A ring of 26 squares around 1/2 of a flux quantum

A B C D E F ·
G H ○ I J K L
M N O P Q R S
T U V W X Y Z

A flux f = 1/2 threads the hole ○, and the lettered unit squares are field-free, with Neumann walls. Bound the lowest eigenvalue λ₁ of the continuum magnetic Laplacian.

Bounds, including those on the difference between two levels, are rounded outwards (lower ones down, upper ones up). Gaps and that difference come from the printed bounds.

For an upper bound, let ψ have constant modulus, and let its phase change only across the strips from the hole to the outside: C of length 1; GH and OV of length 2; IJKL of length 4. They add like resistors, to Σ1/length = 9/4, so λ₁ ≤ π²/(26×9/4) ≤ 0.169.

From below, split ψ into its means on the squares and a remainder, which costs at least π². That gives 1/λ₁ ≤ 1/a + 1/π², where a is the lowest level of the squares' graph Laplacian, with the phase π on NO and UV. Less 0.0412, that matrix has these Gaussian pivots:

square | neighbours | diagonal | pivot
A | B G | 1.9588 | 1.959
B | A C H | 2.9588 | 2.448
C | B D | 1.9588 | 1.550
D | C E I | 2.9588 | 2.314
E | D F J | 2.9588 | 2.527
F | E K | 1.9588 | 1.563
G | A H M | 2.9588 | 2.304
H | B G N | 2.9588 | 1.693
I | D J P | 2.9588 | 2.413
J | E I K Q | 3.9588 | 2.840
K | F J L R | 3.9588 | 2.706
L | K S | 1.9588 | 1.589
M | G N T | 2.9588 | 2.335
N | H M O U | 3.9588 | 2.592
O | N P V | 2.9588 | 2.573
P | I O Q W | 3.9588 | 3.054
Q | J P R X | 3.9588 | 3.010
R | K Q S Y | 3.9588 | 2.967
S | L R Z | 2.9588 | 1.759
T | M U | 1.9588 | 1.384
U | N T V | 2.9588 | 1.372
V | O U W | 2.9588 | 1.386
W | P V X | 2.9588 | 1.543
X | Q W Y | 2.9588 | 1.572
Y | R X Z | 2.9588 | 1.454
Z | S Y | 1.9588 | 0.0010

All 26 are positive, so a > 0.0412 and λ₁ ≥ 0.0410. On Crouzeix–Raviart triangles of diameter h:

h | edges | Liu's bound | linear Ritz | gap/Ritz | time
1 | 169 | 0.0441 | 0.0530 | 17% | 20 ms
1/2 | 650 | 0.0464 | 0.0500 | 7.2% | 40 ms
1/4 | 2548 | 0.0474 | 0.0489 | 3.1% | 70 ms
1/8 | 10088 | 0.04782 | 0.04839 | 1.2% | 0.8 s

Given Liu's bound on a higher level, Lehmann–Goerisch with quartic elements encloses two.

f | graph bound | given | λ₁ | λ₂ | strips' bound
1/10 | 0.00268 | λ₃ ≥ 0.539 | 0.003200 to 0.003201 | 0.1836 to 0.1837 | 2π²/2925 ≤ 0.00675
1/5 | 0.0103 | λ₃ ≥ 0.532 | 0.01239 to 0.01240 | 0.1710 to 0.1711 | 8π²/2925 ≤ 0.0270
3/10 | 0.0220 | λ₃ ≥ 0.526 | 0.02612 to 0.02613 | 0.1531 to 0.1532 | 2π²/325 ≤ 0.0608
2/5 | 0.0346 | λ₃ ≥ 0.521 | 0.04078 to 0.04079 | 0.1350 to 0.1352 | 32π²/2925 ≤ 0.108
9/20 | 0.0392 | λ₃ ≥ 0.52 | 0.04608 to 0.04609 | 0.1288 to 0.1289 | 9π²/650 ≤ 0.137
1/2 | 0.0410 | λ₃ ≥ 0.519 | 0.04809 to 0.04811 | 0.1265 to 0.1266 | 2π²/117 ≤ 0.169

At f = 1/2 they avoid crossing by 0.0783 to 0.0786, and the lower quartic state has these probabilities, in percent and uncertified:

0.5 0.2 0.5 2.5 4.4 5.5   ·
1.0 0.9   ○ 3.7 4.9 6.0 6.7
1.8 2.1 3.3 4.4 5.4 6.4 6.9
2.4 2.8 3.6 4.7 5.7 6.6 7.1